Delsarte–Yudin bounds for 6 particles on the sphere S⁴ with the double-Gaussian potential exp(−r²) − 0.5 exp(−3r²)

N = 6 classical particles lie on the unit sphere in ℝ⁵, and r is the chord between two. The energy E sums exp(−r²) − 0.5 exp(−3r²) over all 15 pairs, and E₀ is its minimum. Particles may coincide.

Bounds, including those on the energy's second difference in N, are rounded outwards (lower ones down, upper ones up). Gaps and the slack on the trial come from the printed bounds.

Write exp(−r²) − 0.5 exp(−3r²) as f(t), with t = x·y = 1 − r²/2. The zonal polynomials of S⁴ are P₁ = t, P₂ = (5t² − 1)/4, P₃ = (7t³ − 3t)/4, P₄ = (21t⁴ − 14t² + 1)/8, P₅ = (33t⁵ − 30t³ + 5t)/8, … By the addition theorem, each structure factor S_k = 1 + (1/3) Σ_pairs P_k(t) is a sum of squares. For h = Σ c_k P_k,
E = 18 c₀ − 3 h(1) + Σ_pairs (f − h) + 3 Σ_(k≥1) c_k S_k,
so E₀ ≥ 18 c₀ − 3 h(1) if h ≤ f and c₁, c₂, … ≥ 0. Numerically f = 0.180 + 0.296 P₁ + 0.168 P₂ + 0.0120 P₃ − 0.0515 P₄ − 0.0501 P₅ − 0.0308 P₆ + … The negative P₄ term rules out h = f.

Linear programs find h, and interval arithmetic proves h ≤ f. The dual optimum (uncertified) gives a particle w partners at each contact point t, and its first negative S_k shows the least degree worth trying next.
degree | t (w) with w ≥ 0.01 | f(t) | lower bound | next S_k ≤ −0.002 (k ≤ 20) | seconds
1 | −0.2 (5) | 0.09 | 1.3551699 | – | 0.03

The best of 300 descents has, numerically, the same distances around every particle. Its pairs lie at t = −1/5 (×15), where f = 0.09034. Its S_k start 0, 0, 1.7, 1.3, 0.52, 0.97. Its verified energy gives 1.3551699 ≤ E₀ ≤ 1.3551700. Random positions average 2.707, so the correlation energy (the amount that the upper bound saves) is 1.352. Relative to the correlation energy, the gap is under 0.0001% at degree 1.

A short certificate is exactly
h = 0.12618 + 0.1792 P₁,
with h ≤ f proved on 9 subintervals. It has h(1) = 0.30538 against f(1) = 0.5, so E₀ ≥ 1.3551000. Its slack on the trial is 7.00×10⁻⁵. From unrounded values, the S_k supply under 0.1% of that. The table shares out the rest, assigning the trial's pairs to the nearest local minimum of f − h.
t | P₁ | f | h | pairs | share of slack
−0.2 | −0.2 | 0.09034 | 0.09034 | 15 | over 99.9%
1 | 1 | 0.50000 | 0.30538 | 0 | 0%

The same h gives E₀ ≥ 0.06309N² − 0.15269N for every N.
N | lower | upper
4 | 0.3986 | 0.4159
5 | 0.81380 | 0.81809
6 | 1.3551000 | 1.3551700
7 | 2.022 | 2.175
8 | 2.816 | 3.133
With the best bounds for 6, this puts E₀(7) − 2E₀(6) + E₀(5) between 0.12 and 0.29.